Weighted clusters for the spin-1/2 XXZ model on a five-coordinated hexagonal net, J = (−1, 0.4, 1), Δ = 1.5

Spins 1/2 sit on an infinite five-coordinated hexagonal net. Its 3D cell has six sites (A1 to A6), and A3(1,0,1) is A3 shifted by (1,0,1) cells. Each cell's 15 bonds form three symmetry classes:
class 1, J₁ = −1: A1–A3(1,0,1), A1–A6(1,0,−1), A2–A4(0,0,−1), A2–A5(0,0,1), A3–A6, A4–A5 (making chains)
class 2, J₂ = 0.4: A1–A2, A3–A5, A4–A6(0,−1,0) (making dimers)
class 3, J₃ = 1: A1–A4, A1–A5(1,0,0), A2–A3, A2–A6(1,0,0), A3–A4(0,1,−1), A5–A6(0,−1,−1) (making chains)
H = Σ J (SˣᵢSˣⱼ + SʸᵢSʸⱼ + Δ SᶻᵢSᶻⱼ) counts each bond once, with Δ = 1.5 and ħ = 1. Bound the ground-state energy per site, e.

Bounds are rounded outwards (lower ones down, upper ones up). Unless stated otherwise, gaps and percentages come from the printed numbers.

Let t₁, t₂, t₃ be the means of ⟨SˣSˣ + SʸSʸ⟩ over each class and z₁, z₂, z₃ those of ⟨SᶻSᶻ⟩ over each class. Then e = −t₁ + 0.2 t₂ + t₃ − 1.5 z₁ + 0.3 z₂ + 1.5 z₃. One bond splits by its total Sᶻ, with levels −0.125, 0.875, −0.375 in class 1; −0.35, 0.05, 0.15 in class 2; −0.875, 0.125, 0.375 in class 3. Term by term, e ≥ −0.375 − (1/2) × 0.35 − 0.875 = −1.4250.

Any state bounds e from above. These repeat a unit along the given cell vectors, perhaps with commuting or disjoint gates on top, so that interval arithmetic can evaluate them on the infinite lattice.
optimized unit | repeated by | e ≤
six unentangled spins | (1,0,0) (0,1,0) (0,0,1) | −0.825 + 10⁻⁶
six spins with 15 commuting gates exp(−iθSᶻSᶻ), one a bond, in local axes | (1,0,0) (0,1,0) (0,0,1) | −0.8758
two 12-site clusters | (1,1,−3) (1,0,0) (0,1,1) | −0.8694
two 12-site clusters joined by two 4-site and one 3-site gate | (1,1,−3) (1,0,0) (0,1,1) | −0.8734

For Anderson's cluster bound, spread one cell's total couplings, −6 for t₁, 1.2 for t₂, 6 for t₃, −9 for z₁, 1.8 for z₂ and 9 for z₃, over the matching terms in a cluster, to make an operator W. Averaged over its symmetry copies, ⟨W⟩ = 6e in the ground state, so e ≥ λ/6 for its lowest eigenvalue λ. The weights can be tuned, and other terms added with weights that cancel over equivalent places, since neither changes that average. These are six of 50 clusters tried with tuned weights, each the best trade-off of bound and simplicity in its size range, except V, picked as a weaker contrast:
I, A1 with its five neighbours: A1, A2, A6(1,0,−1), A3(1,0,1), A4, A5(1,0,0)
II, A1 with its five neighbours and two further sites: A1, A2, A6(1,0,−1), A3(1,0,1), A4, A5(1,0,0), A4(1,1,0), A5(1,1,0)
III, a class-2 bond with six of its eight neighbours and two further sites: A1, A2, A4, A6(1,0,0), A4(0,0,−1), A6(1,0,−1), A3, A5(1,0,0), A5, A3(1,0,0)
IV, A1 with its five neighbours and six further sites: A1, A2, A6(1,0,−1), A3(1,0,1), A4, A5(1,0,0), A6(1,0,0), A3(1,0,0), A4(1,1,0), A4(1,1,−1), A5(1,1,0), A2(0,0,−1)
V, a class-2 bond with six of its eight neighbours and four further sites: A1, A2, A4, A6(1,0,0), A4(0,0,−1), A6(1,0,−1), A3, A5(1,0,0), A5, A3(1,0,0), A6(0,−1,−1), A4(1,1,−1)
VI, A1 with its five neighbours and eight further sites: A1, A2, A6(1,0,−1), A3(1,0,1), A4, A5(1,0,0), A6(1,0,0), A3(1,0,0), A4(1,1,0), A5, A2(0,0,−1), A4(1,1,−1), A5(1,1,0), A3

The table has certified lower bounds on e, with the number of free weights in brackets. The gap is from a row's best bound to the best trial state's energy, relative to that energy's magnitude, 0.8758.
cluster | sites | bonds by class | equal weights | tuned weights | added pair terms | added four-site terms | gap | seconds
I | 6 | 2+1+2 | −0.9448 | −0.9448 (4) | none free | none free | 7.9% | 0.2
II | 8 | 3+1+4 | −0.9555 | −0.9208 (10) | −0.9052 (22) | not run | 3.4% | 0.4
III | 10 | 4+3+4 | −0.9488 | −0.9173 (6) | −0.9028 (14) | not run | 3.1% | 0.7
IV | 12 | 4+4+7 | −0.9405 | −0.9007 (24) | −0.8859 (84) | not run | 1.2% | 43
V | 12 | 4+5+6 | −0.9610 | −0.9164 (10) | −0.9007 (22) | not run | 2.8% | 3
VI | 14 | 6+5+8 | −0.9447 | −0.8969 (32) | not run | not run | 2.4% | 18
On IV, tuned weights close 62% of the gap from −0.9405 and added pair terms 23%.

Number the sites of III from 1 to 10. Each row's terms share its weight evenly.
for | terms | equal weight | mean in a ground state of that W | tuned weight
t₁ | 1–6, 2–5 | −3 | 0.035 | −1.87
t₁ | 3–9, 4–10 | −3 | 0.015 | −4.13
t₂ | 1–2 | 0.4 | −0.030 | 0.81
t₂ | 7–9, 8–10 | 0.8 | −0.103 | 0.39
t₃ | 1–3, 2–4 | 3 | −0.197 | 3.71
t₃ | 1–8, 2–7 | 3 | −0.232 | 2.29
z₁ | 1–6, 2–5 | −4.5 | 0.192 | −3.89
z₁ | 3–9, 4–10 | −4.5 | 0.218 | −5.11
z₂ | 1–2 | 0.6 | −0.157 | 4.37
z₂ | 7–9, 8–10 | 1.2 | −0.213 | −2.57
z₃ | 1–3, 2–4 | 4.5 | −0.217 | 3.99
z₃ | 1–8, 2–7 | 4.5 | −0.220 | 5.01
Equal weights let z₁ be 0.192 on 1–6 but 0.218 on the equivalent 3–9. Tuning gives these two terms the weights −1.9 and −2.6, and both means become 0.200 in a mixture of the tuned W's lowest states. For total Sᶻ = 0, 1, 2, 3, 4, W's lowest levels are −5.5031, −5.5044, −5.3545, −4.8468, −3.7519, and no other sector goes below the least of them. With these rounded weights, interval Cholesky factorization proves W ≥ −5.5044, so e ≥ −0.9174. The table's −0.9173 comes from a separate certificate, with the weights tuned to seven decimals.

That optimum still tells apart operators that the lattice makes equivalent. Added terms equalize the sets (a), (b) and (c) in turn, each the best of up to four tried, using four of the eight further free weights.
set | added terms | mean just before its turn | weight
(a) | Sᶻ₁Sᶻ₉, Sᶻ₂Sᶻ₁₀ | −0.188 | 3.1
(a) | Sᶻ₅Sᶻ₇, Sᶻ₆Sᶻ₈ | −0.221 | −3.1
(b) | Sᶻ₁Sᶻ₄, Sᶻ₂Sᶻ₃ | 0.190 | 0
(b) | Sᶻ₁Sᶻ₁₀, Sᶻ₂Sᶻ₉ | 0.198 | −1.9
(b) | Sᶻ₅Sᶻ₉, Sᶻ₆Sᶻ₁₀ | 0.212 | 1.9
(c) | SˣSˣ + SʸSʸ on 1–9, 2–10 | −0.062 | 0.5
(c) | SˣSˣ + SʸSʸ on 5–7, 6–8 | −0.096 | −0.5
The twelve earlier weights are now −5.7, −0.3, 1, 0.2, 3.5, 2.5, −8.8, −0.2, 4.1, −2.3, 2.9, 6.1. With this rounding, W ≥ −5.4178, so e ≥ −0.9030, a gain of 0.0144. With unrounded weights, the three steps bring 74.2%, 15.4% and 10.4% of the gain. The table's −0.9028 comes from a separate certificate, with all 14 free weights tuned to seven decimals.

The best lower bound is the table's entry for IV with added pair terms, whose certificate isn't printed. So −0.8859 ≤ e ≤ −0.8758, which is 0.0508 to 0.0609 below the unentangled state's −0.825. Quantum Monte Carlo on 768 sites at temperature 1/40 gives an uncertified −0.8786 ± 0.0002, 72% of the way from the lower bound to the upper.
uncertified mean | optimum of cluster IV | best trial state | difference × coefficient in e
t₁ | 0.0176 | 0.0000 | 0.0176
t₂ | −0.0479 | −0.0307 | 0.0034
t₃ | −0.1201 | −0.0928 | 0.0273
z₁ | 0.2171 | 0.2314 | −0.0215
z₂ | −0.2189 | −0.2324 | −0.0041
z₃ | −0.2315 | −0.2400 | −0.0128
The last column adds up to 0.0099, which differs from cluster IV's gap of 0.0101 owing to rounding.

Retuning cluster IV, without added terms, at other values of Δ gives these bounds, beside some of its uncertified means:
Δ | e ≥ | z₁ | z₂ | z₃
0 | −0.6368 | −0.07 | −0.02 | −0.05
0.5 | −0.6459 | −0.03 | −0.02 | −0.08
1 | −0.6980 | 0.07 | −0.08 | −0.14
2 | −1.1525 | 0.23 | −0.23 | −0.24
2.5 | −1.4155 | 0.24 | −0.24 | −0.25
3.5 | −1.9531 | 0.24 | −0.25 | −0.25
Used as a trial state at another Δ, the original ground state has energy e + (−z₁ + 0.2 z₂ + z₃)(Δ − 1.5), which can't be below that row's bound. Since e ≤ −0.8758, Δ = 3.5 gives −z₁ + 0.2 z₂ + z₃ ≥ (−1.9531 + 0.8758)/2 ≥ −0.539 and Δ = 1 gives −z₁ + 0.2 z₂ + z₃ ≤ (−0.6980 + 0.8758)/(−0.5) ≤ −0.355.